The ⁴D terms of f⁹ with contact repulsion: a test of Hund's first rule by pair counting

Nine spin-½ fermions occupy the 14 states of one l = 3 shell, without spin–orbit coupling. With n_λ the number of pairs of orbital angular momentum λ,
H = 100 n₀ + 27 n₂ + 18 n₄ + 23 n₆,
scaled and rounded from a contact repulsion. Bound E, the lowest of the three ⁴D terms, and compare it with the term that Hund's rules pick.

Bounds are rounded outwards (lower ones down, upper ones up), and the distance to Hund's term up. Gaps and percentages come from the printed numbers.

Hund's term ⁶H occurs once and contains the determinant with m = 3, …, −3 up and m = 3, 2 down. That has n₀ = 2/7, n₁ = 27/7, n₂ = 10/7, n₃ = 9, n₄ = 18/7, n₅ = 106/7 and n₆ = 26/7, so E(⁶H) ≈ 198.86.

Minimizing ⟨H⟩ over mean n_λ ≥ 0, under conditions that every state obeys, bounds E from below. Of the 36 pairs, spin 3/2 makes Y = n₁ + n₃ + n₅ = S(S + 1)/2 + 3·9·7/8 = 51/2 triplets. L = 2 fixes X = 2 n₁ + 6 n₂ + 12 n₃ + 20 n₄ + 30 n₅ + 42 n₆ at 6 + 9·7·12 = 762. So E ≥ 189.0, at n₃ = 71/6, n₄ = 21/2 and n₅ = 41/3. The squares of the charge and spin multipoles of rank k ≤ 6 can't be negative: G_k = 9 + 2 Σ R_k n_λ ≥ 0 and G′_k = 27 + 2 (Σ_(λ odd) − 3 Σ_(λ even)) R_k n_λ ≥ 0, with the 6j symbol R_k = 7(−1)^λ{3 3 λ; 3 3 k}. The five holes form pairs too. In a channel of w = 2λ + 1 (singlet) or 3(2λ + 1) (triplet) states, reordering the operators counts h_λ = n_λ + w(1 − 2·9/14) ≥ 0 of them, so n₀ ≥ 2/7, n₁ ≥ 18/7, n₂ ≥ 10/7, n₃ ≥ 6, n₄ ≥ 18/7, n₅ ≥ 66/7 and n₆ ≥ 26/7. With v particles unpaired (the seniority), the quasi-spin Casimir gives n₀ = (9 − v)(7 − v)/28. The levels divide into 1 with v = 3 and 2 with v = 5, so n₀ ≤ 6/7.

Each step imposes the violated condition that raises the bound most. Only the closest runners-up are named, and bounds come from the unrounded minima.
1. Imposing n₀ ≥ 2/7 gives E ≥ 212.4, at n₀ = 2/7, n₃ ≈ 11.52, n₄ = 143/14 and n₅ = 881/63. In its place, n₆ ≥ 26/7 would give 207.5, G′₄ (which was −15) would give 204.8 and n₂ ≥ 10/7 would give 201.8.
2. Imposing n₆ ≥ 26/7 gives E ≥ 231.0, at n₀ = 2/7, n₃ = 289/18, n₄ = 13/2, n₅ = 85/9 and n₆ = 26/7. In its place, G′₄ (which was −16) would give 229.8, n₂ ≥ 10/7 would give 225.2 and G₂ (which was −16) would give 218.7.
3. Imposing n₂ ≥ 10/7 gives E ≥ 243.8, at n₀ = 2/7, n₂ = 10/7, n₃ = 269/18, n₄ = 71/14, n₅ = 95/9 and n₆ = 26/7. In its place, n₁ ≥ 18/7 would give no gain.
4. Imposing n₁ ≥ 18/7 gains nothing, but moves the minimum to n₀ = 2/7, n₁ = 18/7, n₂ = 10/7, n₃ = 197/18, n₄ = 71/14, n₅ = 755/63 and n₆ = 26/7.
5. G₂ = 9 + (60 n₀ + 45 n₁ + 19 n₂ − 10 n₃ − 30 n₄ − 25 n₅ + 25 n₆)/30 is −23/18 there. Imposing G₂ ≥ 0 gains nothing, but moves the minimum to n₀ = 2/7, n₁ = 95/28, n₂ = 10/7, n₃ = 29/3, n₄ = 71/14, n₅ ≈ 12.44 and n₆ = 26/7.
Now all 19 hold. The linear program's multipliers give a certificate, in which no term after the first is negative in this sector. Using Σ n_λ = 36,
H = 1707/7 + 82 h₀ + 5 h₆ + 9 h₂ − 18 (Y − 51/2) ≥ 1707/7.

The best ⁴D vector in 23 determinants, with n_λ ≈ 0.29, 4.29, 1.79, 8.47, 4.32, 12.74, 4.11, gives E ≤ 249.1. Its excess of 5.3 over 243.8 comes from the certificate's terms (multiplier times value in the unrounded state), led by 9·0.365 for h₂ (62%) and 5·0.391 for h₆ (37%). The other 1% is rounding. The linear program (3 ms) leaves a gap of 11% of 50.3, that vector's distance to ⁶H. For O cubic in the fermion operators, O†O + OO† ≥ 0 has no three-body part. These T1 and T2 conditions (90 ms) don't change the figure.
So 44.9 ≤ E − E(⁶H) ≤ 50.3. The ⁴D terms obey Hund's first rule, as is proved from step 1 on.

Lower and upper bounds on the lowest term of each of these types, measured from ⁶H:
term | how many | linear program | + T1, T2 | at most
⁴S | 1 | 91.8 | 93.3 | 99.8
⁴P | 2 | 44.9 | 44.9 | 49.4
⁴D | 3 | 44.9 | 44.9 | 50.3
⁴F | 4 | 44.9 | 45.5 | 47.9
⁴G | 4 | 44.9 | 46.3 | 51.3
⁴H | 3 | 44.9 | 47.2 | 51.0
⁴I | 3 | 45.1 | 48.4 | 51.8
⁴K | 2 | 46.7 | 49.8 | 51.6
⁴L | 1 | 48.5 | 51.4 | 56.5